Foreseeing from small pieces where a 2-RDM bound needs help: 8 electrons in 7 orbitals of aminocarbene with its C–H3 bond stretched to 1.30 Å

Aminocarbene (CH₃N, SMILES [CH]N), with its C–H3 bond stretched from 1.11 to 1.30 Å. Bond lengths in Å: N–H5 1.01. We keep 8 electrons in 7 localized RHF/cc-pVDZ orbitals, and freeze the other 8. Filled in the mean field: 1 = σ(N–H5), 2 = sp(C), 3 = π(C–N), 4 = σ(C–H3). Empty: 5 = σ*(C–H3), 6 = π*(C–N), 7 = σ*(N–H5).

H = Σ h_pq E_pq + ½ Σ (pq|rs)(E_pq E_rs − δ_qr E_ps), where E_pq = a_p†a_q + b_p†b_q, and a and b annihilate up and down electrons. Our bounds are for this finite model, defined by these rounded integrals, with h_pq = h_qp, (pq|rs) = (qp|rs) = (rs|pq) and all others zero. Repulsion integrals under 12 were replaced by their mean field. All energies are in millihartree.
h11 = −3642, h22 = −3068, h33 = −3348, h44 = −3064, h55 = −2538, h66 = −3036, h77 = −2524, h12 = −12, h14 = 69, h15 = −2, h17 = −407, h24 = −138, h25 = 13, h27 = −10, h36 = 33, h45 = −426, h47 = 22, h57 = −20
(11|11) = 778, (11|22) = 274, (11|33) = 513, (11|44) = 237, (11|55) = 251, (11|66) = 361, (11|77) = 678, (22|22) = 638, (22|33) = 338, (22|44) = 399, (22|55) = 441, (22|66) = 509, (22|77) = 260, (33|33) = 569, (33|44) = 311, (33|55) = 323, (33|66) = 445, (33|77) = 467, (44|44) = 624, (44|55) = 585, (44|66) = 426, (44|77) = 229, (55|55) = 597, (55|66) = 452, (55|77) = 240, (66|66) = 557, (66|77) = 336, (77|77) = 660
(13|13) = 38, (16|16) = 14, (17|17) = 165, (24|24) = 20, (25|25) = 36, (26|26) = 68, (36|36) = 102, (37|37) = 18, (45|45) = 156, (46|46) = 25, (56|56) = 25
(11|12) = −16, (11|14) = 15, (11|15) = 41, (11|17) = 59, (11|24) = −14, (11|25) = −23, (11|27) = 13, (11|36) = −121, (11|45) = 46, (11|47) = −26, (11|57) = 20, (22|14) = −13, (22|15) = −12, (22|17) = 29, (22|24) = 15, (22|25) = −16, (22|27) = −15, (22|36) = 88, (22|45) = 116, (33|15) = 13, (33|17) = 119, (33|25) = −14, (33|36) = −93, (33|45) = 63, (33|57) = 18, (44|14) = −15, (44|15) = −20, (44|17) = 36, (44|24) = 29, (44|25) = 45, (44|36) = 64, (44|47) = 30, (55|14) = −14, (55|15) = −21, (55|17) = 38, (55|24) = 21, (55|25) = 33, (55|36) = 70, (55|45) = 12, (55|47) = 27, (66|14) = −15, (66|17) = 71, (66|24) = 18, (66|36) = 50, (66|45) = 117, (66|57) = 12, (77|12) = −13, (77|14) = 14, (77|15) = 33, (77|17) = 13, (77|24) = −12, (77|25) = −19, (77|27) = 15, (77|36) = −105, (77|45) = 40, (77|47) = −28, (77|57) = 16
(13|16) = −22, (13|37) = 21, (13|67) = −14, (15|36) = −16, (16|37) = −13, (17|36) = −46, (17|57) = 15, (23|26) = 26, (24|25) = 23, (24|45) = 15, (26|46) = 22, (26|56) = 19, (36|45) = 28, (37|67) = −12, (45|57) = 16, (46|56) = 22

We want to raise a lower bound on the energy E of the lowest singlet. In a large molecule, trying every condition would be too slow. Can small pieces of it, as in the method of increments, tell us which to add? The variational 2-RDM (two-electron reduced density matrix) lower bound, or bootstrap, is a semidefinite program. Its unknowns are the one- and two-body moments (expectation values), and it minimizes ⟨H⟩ under conditions that the true state meets. The moments that it finds, the minimizer, need not be those of any state. They can be taken real, and averaged over spin rotations and the changes of orbitals' signs that leave H unchanged. We start with the sum rules ⟨N⟩ = 8, ⟨E_pq N⟩ = 8⟨E_pq⟩ and ⟨S²⟩ = 0, and with ⟨O†O⟩ ≥ 0 for every O that removes two electrons (the P condition), adds two (Q) or moves one (G). At each step we try several further conditions, and keep the cheapest that gains at least half as much as the best.

For orbital 1, say, α1 = a1†a1, β1 = b1†b1, α1′ = 1 − α1, n1 = E11, m1 = 2 − n1, S1 is its spin, and s1 and d1 project on single and double occupation. A configuration lists the number of electrons in each orbital. The upper bound comes from a trial state, here the lowest singlet eigenvector, at −15522.301. Its main configurations, with their weights rounded down, are 2222000 95.0%, 2220200 1.4%, 2202020 1.0%, 2022020 0.91%, 0222002 0.69%, 1212011 0.23%. Numbers are computed in floating point unless they are called proved. Proved bounds are rounded outwards. Unproved energies and gains can be off by 1 in their last digit, as we round them so that they add up. Working uses the printed numbers, an expectation value given without working uses the unrounded moments, and a 0 may be a small number rounded.

We group each empty orbital with the filled one with which it has the largest exchange integral (pq|pq), which gives {1,7}, {2}, {3,6} and {4,5}. A piece is a few of these groups, with the other orbitals frozen at their mean-field occupations. P, Q and G are exact for two electrons or two holes, so the error starts with pairs of groups. We compare them with the lowest singlet of each such piece that has two to four empty orbitals.
piece | filled orbitals | largest integral that excites both | gap
{1,3,6,7} | σ(N–H5) and π(C–N) | (17|36) = −46 | 0.931
{1,4,5,7} | σ(N–H5) and σ(C–H3) | none | 0.098
{3,4,5,6} | π(C–N) and σ(C–H3) | (36|45) = 28 | 0.546
If these errors simply added, the whole bound's would be 1.575.

Step 1. P, Q and G give −15530.250, which leaves a gap of 7.949. We show a few of the moments, rounded, in units of 10⁻⁴. We mostly pick ones that differ a lot from the trial state's, or that a test below depends on.
moment | meaning | trial state | minimizer
d7 | σ*(N–H5) doubly occupied | 73 | 96
m1n7 | holes in σ(N–H5) times electrons in σ*(N–H5) | 314 | 374
m3n7 | holes in π(C–N) times electrons in σ*(N–H5) | 33 | 229
m4n6 | holes in σ(C–H3) times electrons in π*(C–N) | 45 | 340
n5n6 | electrons in σ*(C–H3) times electrons in π*(C–N) | 33 | 329
S3·S7 | spin correlation of π(C–N) and σ*(N–H5) | 6 | 33
E51E63 | electrons from σ(N–H5) to σ*(C–H3) and from π(C–N) to π*(C–N) | 305 | 1134
Against the trial state, the minimizer changes the terms of H that move no electrons by +11.31. Among the others, it saves most on moving two electrons from σ(N–H5) and π(C–N) to σ*(C–H3) and π*(C–N) (−2.65), then a pair from π(C–N) to π*(C–N) (−2.32), then a pair from σ(C–H3) to σ*(C–H3) (−2.13).
With K = n5 + n6 + n7 electrons excited, ⟨K(K − 1)⟩/⟨K⟩ would be 1 for double excitations alone. It is 1.04 in the trial state and 2.16 in the minimizer, whose excitations come in larger bunches.

To find the numbered tests, we scan thousands of simple inequalities at the minimizer, and pick a few that it breaks, favouring short ones with a large estimated gain.

(1) X = α1′ + α3′ − β7 takes integer values, so X(X − 1) ≥ 0.
⟨½X(X − 1)⟩ = ⟨β7 + α1′α3′ − α1′β7 − α3′β7⟩ = 116 + 13 − 90 − 68 = −29, which is impossible. The trial state gives 5.9.

(2) The spin of π(C–N) can couple to σ*(N–H5) only while that holds one electron, and S3·S7 is −¾ in a singlet and ¼ in a triplet. So S3·S7 ≤ ¼ s7.
⟨¼ s7 − S3·S7⟩ = ¼(40) − 33 = −23, which is impossible. The trial state gives 0.6.

Erdahl's T1 condition is ⟨O†O + OO†⟩ ≥ 0 for any sum O of products of three annihilators. The three-body terms cancel. T2 is like T1, but for products of a creator followed by two annihilators. Braces limit O to some orbitals. Doublet or quartet limits O to that spin. We can ask that a few orbitals have a positive reduced density matrix, with only the electron numbers and spins that the other orbitals can complete. Its higher moments are new unknowns, shared with any other condition on those orbitals.
A condition's cost is its number of Lagrange multipliers: one for an equation or inequality, and r(r + 1)/2 for each spin block with r rows, which makes 3724 for P, Q and G. Its gain is the rise in the bound when we add it and solve again. Its gain in its piece is defined in the same way, for the piece made of its own orbitals, with the conditions kept so far that lie there.
condition | cost | gain in its piece | gain
T1 on {1,4,5,7} | 220 | 0.073 | 0.506
T1 on {3,4,5,6} | 220 | 0.483 | 0.314
quartet T2 on {1,3,6,7} | 300 | 0.851 | 1.138
density matrix of {1,3,6,7} | 902 | 0.931 | 2.840
density matrix of {1,4,5,7} | 902 | 0.098 | 1.620
density matrix of {3,4,5,6} | 902 | 0.546 | 1.458
We keep the density matrix of {1,3,6,7}, and the gap falls to 5.109.

Step 2.
moment | meaning | trial state | minimizer
m2m4 | holes in sp(C) times holes in σ(C–H3) | 15 | 235
n5n6 | electrons in σ*(C–H3) times electrons in π*(C–N) | 33 | 294
n5n7 | electrons in σ*(C–H3) times electrons in σ*(N–H5) | 6 | 236
E42² | a pair from sp(C) to σ(C–H3) | 91 | 169
E54² | a pair from σ(C–H3) to σ*(C–H3) | −2393 | −2526
⟨K(K − 1)⟩/⟨K⟩ is 1.88, against 1.04 in the trial state.

The negative eigenvalues of the whole T1 matrix, over spin orbitals, add up to −1339 in those units, with most weight on products of the orbitals 456 (10%), 145 (8%), 245 (7%) and 345 (6%). Those of T2 add up to −7036, led by 6†45 (3%), 2†45 (3%), 5†45 (3%) and 3†45 (3%).

(3) This tests the amplitude for moving a pair from sp(C) to σ(C–H3) with the T2 operators u = b2†a4a5, v = b2†a2a5 and w = b4†a2a5, writing (u,v) for ⟨u†v + vu†⟩.
(u,u) = ⟨β2′α4α5 + β2α4′α5′⟩ = ⟨α4′ − β2′α4′ + β2′α5 − α4′α5⟩ = 184 − 60 + 64 − 182 = 6
(v,v) = ⟨α2β2′α5 + α2′β2α5′⟩ = ⟨α2′ − α2′β2′ − α2′α5 + β2′α5⟩ = 151 − 134 − 66 + 64 = 15
(w,w) = ⟨α2β4′α5 + α2′β4α5′⟩ = ⟨α2′ − α2′β4′ − α2′α5 + β4′α5⟩ = 151 − 60 − 66 + 177 = 202
(u,v) = ⟨−a4†a2 + a4†a2β2′ + a4†a2α5⟩ = −20 + (−1) + 14 = −7
(u,w) = ⟨−a4†b4†b2a2⟩ = −84
(v,w) = ⟨b4†b2α2′ − b4†b2α5⟩ = −1 − 11 = −12
For O = 2u + v + w, (O,O) = 4(6) + 15 + 202 + 4(−7) + 4(−84) + 2(−12) = −147, which is impossible. The trial state gives 59.

T2′ extends T2 by letting each of its two squares add its own single annihilators, on any of the same orbitals, to O.
condition | cost | gain in its piece | gain
T1 on {1,4,5,7} | 220 | 0.073 | 0.524
T1 on {3,4,5,6} | 220 | 0.483 | 0.303
quartet T2 on {1,3,6,7} | 300 | 0.000 | 0.000
quartet T2 on {1,4,5,7} | 300 | 0.073 | 0.567
density matrix of {1,4,5,7} | 902 | 0.098 | 1.583
density matrix of {3,4,5,6} | 902 | 0.546 | 1.076
T1 on {1,3,4,5,6,7} | 2695 | 1.670 | 1.229
T2′ on {1,3,6,7} | 2928 | 0.000 | 0.000
The last addition has cut the gain of quartet T2 on {1,3,6,7} from 1.138 to 0.000. We keep the density matrix of {1,4,5,7}, and the gap falls to 3.526.

Step 3.
moment | meaning | trial state | minimizer
m2m4 | holes in sp(C) times holes in σ(C–H3) | 15 | 267
m4n5 | holes in σ(C–H3) times electrons in σ*(C–H3) | 610 | 696
m4n6 | holes in σ(C–H3) times electrons in π*(C–N) | 45 | 331
n5n6 | electrons in σ*(C–H3) times electrons in π*(C–N) | 33 | 340
E54² | a pair from σ(C–H3) to σ*(C–H3) | −2393 | −2508
⟨K(K − 1)⟩/⟨K⟩ is 1.63, against 1.04 in the trial state.

(4) This tests the amplitude for moving a pair from sp(C) to σ(C–H3) with the T2 operators u = b2†a4a5, v = b4†a2a5 and w = b6†a4a6.
(u,u) = ⟨β2′α4α5 + β2α4′α5′⟩ = ⟨α4′ − β2′α4′ + β2′α5 − α4′α5⟩ = 179 − 68 + 72 − 177 = 6
(v,v) = ⟨α2β4′α5 + α2′β4α5′⟩ = ⟨α2′ − α2′β4′ − α2′α5 + β4′α5⟩ = 147 − 68 − 75 + 170 = 174
(w,w) = ⟨α4α6β6′ + α4′α6′β6⟩ = ⟨α6 − α4′α6 + α4′β6 − α6β6⟩ = 286 − 84 + 81 − 246 = 37
(u,v) = ⟨−a4†b4†b2a2⟩ = −72
(u,w) = ⟨−a5†b6†b2a6⟩ = 25
(v,w) = 0
For O = 3u + v − w, (O,O) = 9(6) + 174 + 37 + 6(−72) − 6(25) − 2(0) = −317, which is impossible. The trial state gives 79.

From here on, if no candidate gains much, we also try T2′ on one or two pieces of three groups, which we pick by an estimate on the whole molecule.
condition | cost | gain in its piece | gain
quartet T2 on {1,3,6,7} | 300 | 0.000 | 0.000
quartet T2 on {1,4,5,7} | 300 | 0.000 | 0.000
T1 on {1,2,3,6,7} | 875 | 0.025 | 0.045
density matrix of {3,4,5,6} | 902 | 0.546 | 1.354
quartet T2 on {2,3,4,5,6} | 1275 | 2.330 | 1.890
T1 on {1,3,4,5,6,7} | 2695 | 0.392 | 0.387
The last addition has raised the gain of the density matrix of {3,4,5,6} from 1.076 to 1.354. We keep the density matrix of {3,4,5,6}, and the gap falls to 2.172.

Step 4.
moment | meaning | trial state | minimizer
m2m4 | holes in sp(C) times holes in σ(C–H3) | 15 | 67
m2n5 | holes in sp(C) times electrons in σ*(C–H3) | 47 | 112
n5n6 | electrons in σ*(C–H3) times electrons in π*(C–N) | 33 | 95
E42 | an electron from sp(C) to σ(C–H3) | 22 | 50
E54² | a pair from σ(C–H3) to σ*(C–H3) | −2393 | −2475
Against the trial state, the minimizer changes the terms of H that move no electrons by +5.47. Among the others, it saves most on moving a pair from σ(C–H3) to σ*(C–H3) (−1.27), then an electron from sp(C) to σ(C–H3) (−0.93), then two electrons from σ(N–H5) and π(C–N) to σ*(C–H3) and π*(C–N) (−0.74).
⟨K(K − 1)⟩/⟨K⟩ is 1.23, against 1.04 in the trial state.

The negative eigenvalues of T1 add up to −408, led by 256 (17%), 456 (17%), 245 (8%) and 266 (8%). Those of T2 add up to −1753, led by 2†45 (6%), 4†26 (5%), 3†45 (4%) and 6†45 (4%).

(5) This tests the amplitude for moving a pair from sp(C) to σ(C–H3) with the T2 operators u = b2†a4a5, v = b2†a2a5 and w = b4†a2a5.
(u,u) = ⟨β2′α4α5 + β2α4′α5′⟩ = ⟨α4′ − β2′α4′ + β2′α5 − α4′α5⟩ = 176 − 19 + 27 − 171 = 13
(v,v) = ⟨α2β2′α5 + α2′β2α5′⟩ = ⟨α2′ − α2′β2′ − α2′α5 + β2′α5⟩ = 128 − 109 − 29 + 27 = 17
(w,w) = ⟨α2β4′α5 + α2′β4α5′⟩ = ⟨α2′ − α2′β4′ − α2′α5 + β4′α5⟩ = 128 − 19 − 29 + 163 = 243
(u,v) = ⟨−a4†a2 + a4†a2β2′ + a4†a2α5⟩ = −25 + (−11) + 24 = −12
(u,w) = ⟨−a4†b4†b2a2⟩ = −59
(v,w) = ⟨b4†b2α2′ − b4†b2α5⟩ = −11 − 22 = −33
For O = 3u + 2v + w, (O,O) = 9(13) + 4(17) + 243 + 12(−12) + 6(−59) + 4(−33) = −202, which is impossible. The trial state gives 11.8.

condition | cost | gain in its piece | gain
quartet T2 on {1,3,6,7} | 300 | 0.000 | 0.000
T1 on {1,2,4,5,7} | 875 | 0.004 | 0.312
quartet T2 on {2,3,4,5,6} | 1275 | 0.438 | 0.909
T2′ on {3,4,5,6} | 2928 | 0.000 | 0.000
T2′ on {2,3,4,5,6} | 10455 | 0.501 | 1.178
T2′ on {1,3,4,5,6,7} | 30201 | 0.357 | 0.645
We keep quartet T2 on {2,3,4,5,6}, and the gap falls to 1.263.

Step 5.
moment | meaning | trial state | minimizer
m2n5 | holes in sp(C) times electrons in σ*(C–H3) | 47 | 99
n5n6 | electrons in σ*(C–H3) times electrons in π*(C–N) | 33 | 78
n5n7 | electrons in σ*(C–H3) times electrons in σ*(N–H5) | 6 | 38
E54² | a pair from σ(C–H3) to σ*(C–H3) | −2393 | −2425
E51E63 | electrons from σ(N–H5) to σ*(C–H3) and from π(C–N) to π*(C–N) | 305 | 527

condition | cost | gain in its piece | gain
quartet T2 on {1,3,6,7} | 300 | 0.000 | 0.000
quartet T2 on {3,4,5,6} | 300 | 0.000 | 0.000
quartet T2 on {1,2,4,5,7} | 1275 | 0.005 | 0.136
T1 on {1,3,4,5,6,7} | 2695 | 0.126 | 0.077
T2′ on {1,4,5,7} | 2928 | 0.000 | 0.000
T2′ on {1,2,3,6,7} | 10455 | 0.072 | 0.074
T2′ on {2,3,4,5,6} | 10455 | 0.063 | 0.269
We keep quartet T2 on {1,2,4,5,7}, and the gap falls to 1.127.

At three of the five steps, a condition with the largest gain in its piece also gained most in the whole. These five additions cost 5256. Leaving out each addition in turn would lose 1.956, 0.823, 0.298, 0.344 and 0.136. For comparison, P, Q and G would leave 2.157 with all of T1 at a cost of 6958, or 0.113 with all of T2′ at a cost of 74781.

For the conditions that we kept, the Lagrange multipliers write H as a constant plus terms with nonnegative expectation values (a sum-of-squares certificate, too long to print). Rounding them and the trial state, checking in exact arithmetic and rounding the result outwards proves −15523.429 ≤ E ≤ −15522.301.
Evaluating the certificate in the trial state shows where the remaining gap is, rounded so as to add up: 0.034 in P, 0.106 in Q, 0.410 in G, 0.137 in the density matrix of {1,3,6,7}, 0.142 in the density matrix of {1,4,5,7}, 0.075 in the density matrix of {3,4,5,6}, 0.120 in quartet T2 on {2,3,4,5,6} and 0.103 in quartet T2 on {1,2,4,5,7}.